Five strictly correlated electrons in a harmonic dot

In the continuous plane, five electrons have the angle-averaged density ρ of oscillator orbitals of unit length, with four internal states. By radial nodes and angular momentum, the occupations are 4 in (0, 0) and 1 in (0, 1). Pairs at distance d repel with w = 1/d. V is the least mean repulsion of any plan, a joint distribution of the 5 positions with density ρ.

Bounds on V are rounded outwards (lower ones down, upper ones up), and percentages come from the printed numbers unless stated otherwise.

A first bound uses only ∫r²ρ = 4·1 + 1·2 = 6. As Σ_{i<j} d² = 5Σ|r_i|² − |Σr_i|², the mean d² of the 10 pairs is at most (1/2)·6 = 3, and since w is falling and convex in d², V is at least 10 times w at that d²: V ≥ 5.77.

Upper bounds. The mean number N(r) within r is 1, 2, … at r = 0.526, 0.793, 1.06, 1.39. Cut ρ into 2000 thin annuli of equal weight, deal them into 400 equally likely configurations, optimize each one's angles and rotate it at random. Placing electrons at N(r) = t, 1 + t, 2 + t, … for 0 < t < 1 gives V ≤ 7.0735, the zigzag t, 2 − t, 2 + t, 4 − t, 4 + t gives 6.9907, and annealing the deal gives 6.9766 (4 s).

Lower bounds. Suppose w ≥ g = u(r) + u(r′) + Σ_{l≤L} K_l(r, r′) cos lθ at all radii and mutual angles θ, where each kernel K_l is positive semidefinite. Summed over all pairs and self-pairs, its term is a sum of squared multipole moments, which average at least those of ρ (zero for l > 0). So V ≥ 4∫ρu + ½∬ρρK₀ − ½Σ∫ρK_l(r, r). A semidefinite program finds g in 18 radial splines, and interval arithmetic checks it everywhere, lowering it slightly where needed. Gaps to the best plan are relative to its repulsion:
L | unknowns | V ≥ | gap | time | g at r = r′ = 0.92
0 | 171 | 5.7021 | 18% | 5 s | 0.543
1 | 342 | 6.8013 | 2.5% | 8 s | 0.755 + 0.270 cos θ
2 | 513 | 6.9677 | 0.13% | 9 s | 0.853 + 0.394 cos θ + 0.085 cos 2θ
3 | 684 | 6.9696 | 0.10% | 11 s | 0.865 + 0.413 cos θ + 0.097 cos 2θ + 0.006 cos 3θ
4 | 855 | 6.9697 | 0.099% | 11 s | 0.865 + 0.414 cos θ + 0.097 cos 2θ + 0.006 cos 3θ
Terms of g under 0.0005 in size are left out.

So 6.9697 ≤ V ≤ 6.9766. What follows is uncertified. In the best plan, multipole fluctuations account for 3% of the unrounded gap (l = 0), 36% (l = 1), 2% (l = 2), 9% (l = 3) and 2% (l = 4). The rest is any other l, w − g on the plan's pairs, and discretization.

The bound's derivative approximates the Kantorovich potential v = δV/δρ; a trap −v would balance the repulsion. The last three columns are averages over the best plan, for an electron at r and for the count within r:
r | N(r) | ρ | v − v(1.9) | r² × outward force | distance to nearest neighbour | count's variance
0.23 | 0.21 | 1.2 | 2.42 | 0.04 | 1.0 | 0.16
0.4 | 0.60 | 1.1 | 2.23 | 0.21 | 1.0 | 0.24
0.55 | 1.08 | 1.0 | 2.00 | 0.54 | 1.0 | 0.08
0.68 | 1.56 | 0.89 | 1.77 | 0.87 | 0.99 | 0.31
0.8 | 2.03 | 0.78 | 1.55 | 1.19 | 1.0 | 0.44
0.92 | 2.49 | 0.66 | 1.33 | 1.52 | 1.1 | 0.37
1.1 | 3.15 | 0.49 | 1.02 | 1.99 | 1.1 | 0.13
1.2 | 3.47 | 0.41 | 0.855 | 2.23 | 1.2 | 0.30
1.4 | 4.02 | 0.27 | 0.563 | 2.67 | 1.3 | 0.30
1.6 | 4.42 | 0.16 | 0.312 | 3.01 | 1.4 | 0.25
1.9 | 4.77 | 0.066 | 0 | 3.37 | 1.6 | 0.18

How closely the rounded series for g follow w at r = r′ = 0.92 (rounded and not yet lowered, they can slightly exceed it):
θ | w | L = 1 | L = 2 | L = 4
15° | 4.164 | 1.016 | 1.307 | 1.353
30° | 2.100 | 0.989 | 1.237 | 1.272
45° | 1.420 | 0.946 | 1.132 | 1.153
60° | 1.087 | 0.890 | 1.008 | 1.018
75° | 0.893 | 0.825 | 0.881 | 0.884
90° | 0.769 | 0.755 | 0.768 | 0.768
105° | 0.685 | 0.685 | 0.677 | 0.678
120° | 0.628 | 0.620 | 0.614 | 0.616
150° | 0.563 | 0.521 | 0.554 | 0.555
180° | 0.543 | 0.485 | 0.544 | 0.542

Each program's dual is a relaxed pair distribution. In any plan 5 + 2⟨Σ_{i<j} cos lθ⟩ is a mean square, but these distributions need to keep it nonnegative only for l ≤ L:
l | L = 1 | L = 2 | L = 4 | plan
1 | 0.3 | 0.4 | 0.5 | 0.6
2 | −9 | 0.6 | 0.7 | 0.6
3 | 14 | −3 | 0.7 | 1.1
4 | 11 | 17 | 16 | 14
5 | −4 | −0.5 | 1.4 | 3
6 | 6 | 5 | 8 | 3

Some of the plan's configurations, as radii and angles from the outermost, with their repulsion before rounding:
1.4 at 0°, 1.1 at 95°, 1.0 at 269°, 0.86 at 182°, 0.16 at 15°: repulsion 7.16
1.6 at 0°, 1.2 at 100°, 0.97 at 271°, 0.72 at 184°, 0.28 at 19°: repulsion 7.05
1.5 at 0°, 1.4 at 113°, 0.77 at 282°, 0.72 at 191°, 0.36 at 52°: repulsion 7.03
2.0 at 0°, 1.1 at 108°, 0.92 at 276°, 0.57 at 188°, 0.43 at 22°: repulsion 6.82
1.8 at 0°, 1.4 at 126°, 0.73 at 291°, 0.59 at 197°, 0.50 at 52°: repulsion 6.87